Zero-point isotope shift between ¹³³Cs²⁴Mg and ¹³³Cs²⁶Mg

The ²Σ⁺ state of ¹³³Cs²⁴Mg, not rotating and with electron spin ignored, is modelled in cm⁻¹ on the whole line by

H = −0.829677 d²/dx² + V, V = 461.1y² − 2y³ − 14y⁴ − 9y⁵, y = 1 − e⁻ˣ < 1.

Here x = 1(r − 4.676) for a bond length r in Å, and the reduced mass 20.3183 u gives the kinetic coefficient K = 0.829677. V was fitted to CCSD(T)/def2-TZVPP energies from 4.08 to 5.49 Å (rms error 0.09 cm⁻¹ about its unrounded minimum) and made to keep a single well outside that range; the rounded numbers define H.

For ¹³³Cs²⁶Mg (reduced mass 21.7337 u) V is the same and K = 0.775645. With E(K) the lowest eigenvalue, bound Δ = E(0.829677) − E(0.775645), and the rms spread of r in ¹³³Cs²⁴Mg. All claims are about this model, not about experiment.

Bounds, including derived ones and any figure marked "at least", are rounded outwards (lower ones down, upper ones up). Percentages of Δ come from the printed bounds, and ⟨V⟩ is the printed upper bound less the kinetic energy.

Sturm's theorem gives V ≥ 436.1y², a Morse curve, so at each K used below

E(K) ≥ √(436.1K) − K/4.

This is 18.814 for ¹³³Cs²⁴Mg and 18.197 for ¹³³Cs²⁶Mg. The state exp(−px − be⁻ˣ) has kinetic energy Kp/2. For ¹³³Cs²⁴Mg, p = 23 and b = 23.5 give 9.5412855 and ⟨V⟩ ≈ 9.7914119, so E ≤ 19.3326974, with energy variance 0.002974. For ¹³³Cs²⁶Mg, p = 23.8 and b = 24.3 give 9.2301755 and ⟨V⟩ ≈ 9.4696520, so E ≤ 18.6998275, with energy variance 0.003284. From V ≥ 436y², the next levels are at least 55.19 and 53.42. Temple's inequality subtracts 0.002974/35.857 and 0.003284/34.720, leaving the lower bounds 19.3326144 and 18.6997328.

Subtracting gives 0.1 ≤ Δ ≤ 1.2 with the Morse bound. But H is linear in K, so E(K) is concave, and the slope Δ/0.054032 lies between those of chords reaching a distance h further out on either side, to fictitious masses. Errors in E are then multiplied by 0.054032/h, while curvature costs more as h grows. With h = 0.4, the Morse formula gives E(1.229677) ≥ 22.849 and E(0.375645) ≥ 12.705, so

(22.849 − 19.3326974)/0.4 ≤ Δ/0.054032 ≤ (18.6998275 − 12.705)/0.4, or 0.47 ≤ Δ ≤ 0.81.

The table repeats this with three grades of bound on E, each also calculated at the fictitious masses. The last multiplies the trial state by a sextic in y (5 ms per mass), which gives [19.33266397, 19.33266408] and [18.69978945, 18.69978955] for the two real ones.

Δ from | Morse | Temple | Temple, 7 functions
subtraction | [0.1, 1.2] | [0.63278, 0.63297] | [0.63287442, 0.63287463]
h = 0.4 | [0.47, 0.81] | [0.55, 0.77] | [0.55, 0.77]
h = 0.1 | [0.30, 0.93] | [0.603, 0.667] | [0.604, 0.667]
h = 0.03 | [−0.4, 1.6] | [0.616, 0.651] | [0.616, 0.651]
h = 0.008 | [−3.0, 4.1] | [0.620, 0.647] | [0.620, 0.646]
h = 0.002 | [−14, 15] | [0.620, 0.646] | [0.621, 0.645]

With the Morse bound, chords at h = 0.4 narrow the width from 174% of Δ to 54%. With Temple's, subtraction (0.030% of Δ) beats the best chords (4.1%, at h = 0.002). With 7 functions, subtraction (3.3×10⁻⁵% of Δ) beats the best chords (3.8%, at h = 0.002). The table's best ends give 0.63287442 ≤ Δ ≤ 0.63287463 cm⁻¹. The harmonic rule √461.1·(√0.829677 − √0.775645) = 0.64761 is too high by at least 0.014; less the Morse term 0.054032/4 it is 0.63410, too high by at least 0.0012.

The slope dE/dK is ⟨−d²/dx²⟩. Chords to K = 0.829677 ± 0.0008, with 11 functions, put it between 11.5117 and 11.5174, so Heisenberg's inequality gives Var x ≥ 1/(4·11.5174). In the other direction, the sum rule Σₙ(Eₙ − E₀)|x₀ₙ|² = 0.829677 gives Var x ≤ 0.829677/(E₁ − E₀). From V ≥ 436y², E₂ ≥ 89, and Lehmann's method with 10 functions proves E₁ − E₀ ≥ 37.3704. Dividing by the scale 1 Å⁻¹, the rms spread of r in ¹³³Cs²⁴Mg lies in [14.73, 14.91] pm. A grid solution has 14.82 pm, with 2.3% of the sum rule beyond n = 1 (both uncertified). The harmonic value 14.563 pm is too low by at least 0.16 pm.

Gaps and ratios use the printed bounds unless stated. Intermediate decimals and uncertified values are each rounded from full precision.